A quantum dot of 18 unit cubes in four layers

Layer 1:
· · · · · ·
· A B · · ·
· · C · · ·
D E F · · ·

Layer 2:
· · · G H I
· · J K · ·
· · · · · ·
L M N · · ·

Layer 3:
· · · · · ·
· · O P · ·
· · Q · · ·
· · · · · ·

Layer 4:
· · · · · ·
· · · · · ·
· · R · · ·
· · · · · ·

Layers are stacked along z, with x to the right and y up the page. Bound the lowest eigenvalue λ of the continuum −∇² in the union of A to R, with ψ = 0 on its surface. How is the kinetic energy shared between the directions?

Bounds, including the ranges in percent, are rounded outwards (lower ones down, upper ones up). Gaps and those ranges come from the printed bounds.

Enlarging the dot lowers λ, so the enclosing 6×4×4 box gives λ ≥ π²(1/36 + 1/16 + 1/16) ≥ 1.507. The ball of the same volume 18, with a radius just under 1.6258, lies lower too (Faber–Krahn), so λ ≥ π²/1.6258² ≥ 3.733. Along a wall-to-wall chord of length ℓ, the kinetic energy is at least π²/ℓ² per unit probability. Summed over the axis-parallel chords through a point, 1/ℓ² is 1/9 + 1/9 + 1/4 = 17/36 in B and F; 1/9 + 1/4 + 1/4 = 11/18 in O; 1/4 + 1/4 + 1/4 = 3/4 in K; 1/9 + 1/4 + 1 = 49/36 in D, E, G, J, L, M and N; 1/4 + 1/4 + 1 = 3/2 in P and Q; 1/9 + 1 + 1 = 19/9 in C, H and I; and no less in A and R. So λ ≥ 17π²/36 ≥ 4.660.

A plane section, which costs at least its own lowest level (certified separately), can replace two of the chords. Each cube then pays for its section and for the chord normal to it.

normal | sections and their lower bounds | a cheapest cube | λ ≥
x | BCFJNOQR 8.41; GKP 9.58; DL, EM 12.33; A, H, I 19.73 | F: 8.41 + π²/9 | 9.50
y | DEFLMN 3.56; ABJKOP 4.66; GHI 10.96; QR 12.33; C 19.73 | F: 3.56 + π²/9 | 4.65
z | GHIJK 8.51; ABCDEF 8.91; OPQ 9.58; LMN 10.96; R 19.73 | J: 8.51 + π²/9 | 9.60

The inscribed 3×1×2 box DEFLMN gives λ ≤ 49π²/36 ≤ 13.44. A better trial state mixes the normalized ground states of two boxes, each extended by zero: u₁ on DEFLMN (3×1×2, level 13.44) and u₂ on BCF (1×3×1, level 20.84). Where they overlap, (∫uᵢuⱼ, ∫∇uᵢ·∇uⱼ) is (0.0769, 0.359) for u₁u₂. These are rounded to the safe side, and ψ = 10u₁ + u₂ has ∫ψ² ≥ 102.538 and ∫|∇ψ|² ≤ 1372.02, so λ ≤ 13.39.

Hersch's method gives each shared face its own number p, and adds p∫ψ² over that face to the energy on one side and −p∫ψ² on the other, which changes nothing in total. Each cube then separates into intervals with these Robin coefficients at their ends (∞ at walls), and λ is at least the lowest cube's level. The table gives each interval's two coefficients and its ground state, with rounded constants and coordinates measured within the cube, and adds up the exact levels, each rounded down.

cube | x ends: ground state | y | z | level ≥
A | (∞, −2.8): sinh(2.78x) | (∞, ∞): sin(πy) | (∞, ∞): sin(πz) | −7.72 + 9.86 + 9.86 = 12.00
B | (2.8, ∞): sin(2.43(1−x)) | (2.7, ∞): sin(2.41(1−y)) | (∞, −0.9): sin(0.542z) | 5.89 + 5.81 + 0.29 = 11.99
C | (∞, ∞): sin(πx) | (−0.4, −2.7): cosh(2.73y − 0.15) | (∞, ∞): sin(πz) | 9.86 − 7.46 + 9.86 = 12.26
D | (∞, −1.1): sinh(0.553x) | (∞, ∞): sin(πy) | (∞, −0.1): sin(1.50z) | −0.31 + 9.86 + 2.26 = 11.81
E | (1.1, −1.1): exp(1.1x) | (∞, ∞): sin(πy) | (∞, 0.4): sin(1.79z) | −1.21 + 9.86 + 3.20 = 11.85
F | (1.1, ∞): sin(2.06(1−x)) | (∞, 0.4): sin(1.79y) | (∞, 1.3): sin(2.12z) | 4.24 + 3.20 + 4.49 = 11.93
G | (∞, 2.8): sin(2.43x) | (−2, ∞): sinh(1.92(1−y)) | (∞, ∞): sin(πz) | 5.89 − 3.67 + 9.86 = 12.08
H | (−2.8, 2.8): exp(−2.8x) | (∞, ∞): sin(πy) | (∞, ∞): sin(πz) | −7.84 + 9.86 + 9.86 = 11.88
I | (−2.8, ∞): sinh(2.78(1−x)) | (∞, ∞): sin(πy) | (∞, ∞): sin(πz) | −7.72 + 9.86 + 9.86 = 12.00
J | (∞, −0.3): sin(1.35x) | (∞, ∞): sin(πy) | (0.9, −0.4): sin(0.346z + 0.37) | 1.82 + 9.86 + 0.11 = 11.79
K | (0.3, ∞): sin(1.74(1−x)) | (∞, 2): sin(2.29y) | (∞, 0.7): sin(1.92z) | 3.03 + 5.23 + 3.68 = 11.94
L | (∞, −1.2): sinh(0.790x) | (∞, ∞): sin(πy) | (0.1, ∞): sin(1.63(1−z)) | −0.63 + 9.86 + 2.66 = 11.89
M | (1.2, −0.3): sin(0.642x + 0.49) | (∞, ∞): sin(πy) | (−0.4, ∞): sin(1.26(1−z)) | 0.41 + 9.86 + 1.59 = 11.86
N | (0.3, ∞): sin(1.74(1−x)) | (∞, ∞): sin(πy) | (−1.3, ∞): sinh(0.978(1−z)) | 3.03 + 9.86 − 0.96 = 11.93
O | (∞, 0.6): sin(1.88x) | (2, ∞): sin(2.29(1−y)) | (0.4, ∞): sin(1.79(1−z)) | 3.53 + 5.23 + 3.20 = 11.96
P | (−0.6, ∞): sin(1.05(1−x)) | (∞, ∞): sin(πy) | (−0.7, ∞): sin(0.921(1−z)) | 1.10 + 9.86 + 0.84 = 11.80
Q | (∞, ∞): sin(πx) | (∞, −2): sinh(1.92y) | (∞, 2.8): sin(2.43z) | 9.86 − 3.67 + 5.89 = 12.08
R | (∞, ∞): sin(πx) | (∞, ∞): sin(πy) | (−2.8, ∞): sinh(2.78(1−z)) | 9.86 + 9.86 − 7.72 = 12.00

Hence λ ≥ 11.79, set by J, which beats the planes' 9.60. Subdividing tightens this. Each row below uses the optimal p on its grid for the lower bound, and Rayleigh–Ritz with piecewise triquadratic functions for the upper one. Graded parts grow as 1:3:5 from both ends.

parts per side | numbers p | functions | lower | upper | gap/upper | time
1 | 20 | 41 | 11.93 | 13.37 | 11% | 20 ms
2 equal | 296 | 675 | 12.49 | 13.24 | 5.7% | 60 ms
4 equal | 2912 | 7175 | 12.91 | 13.16 | 1.9% | 0.7 s
4 graded | 2912 | 7175 | 13.02 | 13.15 | 0.99% | 0.7 s
6 graded | 10440 | 26411 | 13.093 | 13.136 | 0.33% | 6.1 s

Let T be the ground state's kinetic energy along one axis. Multiplying that term by t is the same as dividing lengths along the axis by √t, and the new level is at most 13.136 + (t − 1)T.

axis | t | lower | upper | hence
x | 0.64 | 11.83 | 12.15 | T ≤ 3.63
x | 1.44 | 13.631 | 13.703 | T ≥ 1.12
y | 0.64 | 9.732 | 9.773 | T ≤ 9.46
y | 1.44 | 15.93 | 16.38 | T ≥ 6.35
z | 0.64 | 11.94 | 12.17 | T ≤ 3.33
z | 1.44 | 14.13 | 14.29 | T ≥ 2.25

With 13.093 ≤ λ ≤ 13.136, T is 8% to 28% of λ along x (the best trial state has 10.3%), 48% to 73% of λ along y (the best trial state has 69.6%) and 17% to 26% of λ along z (the best trial state has 20.1%).